Lower bounds from spin-reflection positivity for a sawtooth ring of 6 triangles in the attractive Hubbard model

The 12 sites have one orbital each, and the 18 bonds are 1–2–3–4–5–6, 1–6, 1–7, 1–8, 2–7, 2–9, 3–9, 3–10, 4–10, 4–11, 5–11, 5–12, 6–8 and 6–12. The Hamiltonian is H = −t Σ hᵢⱼ + U Σ nᵢ↑nᵢ↓, where hᵢⱼ = Σσ (c†ᵢσ cⱼσ + h.c.) hops along a bond. Here t = 1 and U = −6, so energies are in units of t.

E(N) is the lowest energy of this finite lattice model with N electrons. We certify E(12) and its even neighbours.

Bounds are rounded outwards (lower ones down, upper ones up), unless marked ≈. Differences and percentages come from the printed numbers.

Every multiplet of 12 electrons has a state with six of each spin. Its amplitudes form a 924×924 matrix W, indexed by the up and down occupations a and b. H acts as L(W) = TW + WT + D∘W, where T is the one-body operator for six spinless fermions, ∘ multiplies entries and D(a, b) = −6a·b. So D is minus a Gram matrix.

Replacing a Hermitian W by |W| can't raise that term and changes no other, so some lowest state has W₀ ⪰ 0 (Lieb). If W ≻ 0 and L(W) ⪰ eW, then E(12) tr(W₀W) = tr(W₀L(W)) ≥ e tr(W₀W). This matrix form of Barta's bound needs only 924×924 factorizations for 853,776 amplitudes. The one-electron levels are −3.236, −2.303 (twice), −0.618 (twice), 0, 1.236, 1.303 (twice), 1.618 (twice) and 2. W = 1 has L(W) = 2T − 36, so the lowest six give e ≈ 2×(−9.078) − 36 = −54.156. The best determinant found gives −40.73217 and a converged Lanczos vector −42.96477. Errors below are measured from the latter, as shares of the correlation energy between the two, 2.23260.

The matrix exp(−βT) is a number-projected BCS state, and multiplying its entries by exp(−gD), a Gutzwiller factor, keeps it positive. With tr W² = 1 and δ = 10⁻⁷ added to the diagonal, the largest e and the Rayleigh quotient bracket E(12) (a dash is below −100):

β | g = 0 | g = 0.05 | g = 0.1 | g = 0.2 | g = 0.3
0.15 | [−47.9, −40.3] | [−49.2, −39.5] | [−50.2, −38.8] | [−51.9, −37.6] | [−52.8, −36.9]
0.3 | [−48.1, −41.9] | [−45.8, −41.5] | [−47.3, −40.7] | [−49.8, −39.0] | [−51.6, −37.7]
0.4 | [−69, −41.9] | [−44.3, −42.07] | [−45.9, −41.5] | [−48.7, −39.7] | [−50.8, −38.2]
0.7 | [–, −40.5] | [−63, −42.09] | [−44.4, −42.50] | [−46.5, −41.2] | [−49.1, −39.3]
1.5 | [–, −37.7] | [−92, −40.5] | [−57, −42.12] | [−47.1, −42.25] | [−47.4, −40.4]
3 | [–, −36.6] | [–, −39.6] | [−70, −41.5] | [−61, −42.22] | [−59, −40.6]

The best lower bound here, at β = 0.4 and g = 0.05, errs by 60%, and the best upper bound, at β = 0.7 and g = 0.1, by 21%. Lanczos vectors grown from W = 1 needn't be positive, so δ is tuned for their lower bounds.

steps | least eigenvalue of W | δ | E(12) ≥ | error | E(12) ≤ | error
4 | −0.02 | 0.03 | −46.06 | 139% | −41.927 | 46%
8 | −0.006 | 0.03 | −45.26 | 103% | −42.643 | 14%
12 | −0.005 | 0.03 | −46.97 | 179% | −42.898 | 3.0%
16 | −8×10⁻⁵ | 0.003 | −45.11 | 96% | −42.9603 | 0.20%
24 | 3×10⁻⁵ | 3×10⁻⁴ | −43.30 | 15% | −42.96475 | 0.00090%
32 | 4×10⁻⁵ | 10⁻⁵ | −42.987 | 1.0% | −42.96476 | 0.00045%

After 89 Lanczos steps, W's eigenvalues begin 0.594, 0.255, 0.235, 0.235 and 0.199. With δ = 10⁻⁹ it proves −42.96478 ≤ E(12) ≤ −42.96477, in 9.9 s. Other sectors go the same way.

N | size of W | free electrons | E(N) ≥ | E(N) ≤ | E(N) − E(N − 2)
6 | 220 | −15.684 | −24.2597 | −24.2596 | –
8 | 495 | −16.920 | −30.8125 | −30.8124 | [−6.5529, −6.5527]
10 | 792 | −18.156 | −36.9916 | −36.9915 | [−6.1792, −6.1790]
12 | 924 | −18.156 | −42.9648 | −42.9647 | [−5.9733, −5.9731]
14 | 792 | −15.684 | −48.1815 | −48.1814 | [−5.2168, −5.2166]
16 | 495 | −13.078 | −53.2873 | −53.2872 | [−5.1059, −5.1057]

So at N = 12 the next pair costs 0.7563 to 0.7567 more than the last, against 2.472 for free electrons.